He⁺ in a hard sphere with a rhombic field

In atomic units and without spin, H = ½p² − 2/r + 0.9(x² − y²) in the continuum ball r < 2, with ψ = 0 at its wall. Enclose E, the lowest level with L_z ≡ 0 mod 2, odd parity in y and even parity in z. Levels are counted within that sector.

Bounds are rounded outwards (lower ones and floors down, upper ones up). Gaps come from the printed numbers.

Split off U = 0.9(x² − y²), which is at least −3.6 in the ball. The rest separates, and local energies bound its first levels:
level | orbital (m) | at least | with U = −3.6
1 | 3d (2) | 2.485 | −1.115
2 | 5g (2) | 6.919 | 3.319
3 | 5g (4) | 6.919 | 3.319
4 | 4d (2) | 8.273 | 4.673
5 | 7i (2) | 12.462 | 8.862

Try f = r²(2 − r)Y(2, 2), where Y(ℓ, m) are normalized spherical harmonics with Condon–Shortley signs, taken real and going as sin mφ.
  (x² − y²)Y(2, 2) = r²[(2√21/21)Y(4, 4)], and ⟨r²⟩ = 112/55.
With ⟨½p²⟩ = 9/2 and ⟨1/r⟩ = 3/4, E ≤ 4.5 − 1.5 ≤ 3.000, and the variance is 9.875. Temple's bound E ≥ ⟨H⟩ − variance/(ρ − ⟨H⟩) needs a floor ρ under level 2 but above ⟨H⟩, and 3.319 is one.

To raise it, replace U by sU − 3.6(1 − s), so that every level rises with s. A floor ρ for one level then stays valid at larger s. There, each negative root of (H − ρ)v = μ(H − ρ)²v in a basis gives a floor ρ + 1/μ for one of the levels below (Lehmann). With 168 polynomials, and each s chosen beforehand from their Ritz values:
s | floor used | new floors, from level 1 | seconds, given the matrices
1 | 8.862 for level 5 | 2.372, 6.557, 7.052, 8.364 | 0.07
With ρ = 6.557 as the floor for level 2, the single function f gives about 3.0000 − 9.875/3.557, so E ≥ 0.2. Four orthogonal functions, each normalized, do better:
function | row of H | row of H² | coefficient
r²(2 − r)Y(2, 2) | 3.0000, 1.9903, 0.8515, 0 | 18.8750, 50.1712, 11.0694, 6.3148 | 100
r²(2 − r)(r − 7/5)Y(2, 2) | 1.9903, 10.2143, 0.5282, 0.6529 | 50.1712, 214.8648, 15.7147, 27.6297 | −23
r⁴(2 − r)Y(4, 4) | 0.8515, 0.5282, 8.4500, 4.5846 | 11.0694, 15.7147, 129.1454, 268.3482 | −12
r⁴(2 − r)(r − 11/7)Y(4, 4) | 0, 0.6529, 4.5846, 20.8864 | 6.3148, 27.6297, 268.3482, 971.9401 | 3
That mixture has ⟨H⟩ ≈ 25480.5373/10682 ≈ 2.38537, ⟨H²⟩ ≈ 61733.2231/10682 ≈ 5.77918 and variance 0.08919, so 2.363 ≤ E ≤ 2.386.

Lehmann's lower bound is Temple's for the best mixture. Here it and Ritz's upper bound use polynomials in r, x, y and z that vanish at the wall, and Δ ≈ 4.18 is the distance to level 2.
degree | functions | Lehmann from 3.319 | Lehmann from 6.557 | Ritz | gap/Δ | seconds, given the matrices
3 | 1 | −28 | 0.2 | 3.1 | 0.69 | 0.004
4 | 2 | 1.79 | 2.34 | 2.49 | 0.036 | 0.004
5 | 5 | 1.99 | 2.361 | 2.407 | 0.011 | 0.004
6 | 8 | 2.344 | 2.3715 | 2.3751 | 8.6e-4 | 0.004
7 | 14 | 2.358 | 2.3723 | 2.3736 | 3.1e-4 | 0.004
9 | 30 | 2.37267 | 2.372841 | 2.372855 | 3.3e-6 | 0.005
11 | 55 | 2.37284905 | 2.37284969 | 2.37284988 | 4.5e-8 | 0.007

The best function has ⟨x² − y²⟩ ≈ −0.251 (f has 0), and its largest weights are 0.9749 on Y(2, 2), 0.0248 on Y(4, 4), 2.0e-4 on Y(6, 6), 8.3e-5 on Y(4, 2) and 7.7e-7 on Y(6, 4) (uncertified).

Scaling the applied field:
factor | steps in s | level 2's floor before | after | lower | upper
0.1 | 0 | 6.559 | 6.559 | 2.48430 | 2.48431
0.3 | 1 | 5.839 | 6.832 | 2.47534 | 2.47535
0.7 | 1 | 4.399 | 6.686 | 2.43041 | 2.43042
1 | 1 | 3.319 | 6.557 | 2.37284 | 2.37285
1.3 | 2 | 2.239 | 6.416 | 2.29449 | 2.29450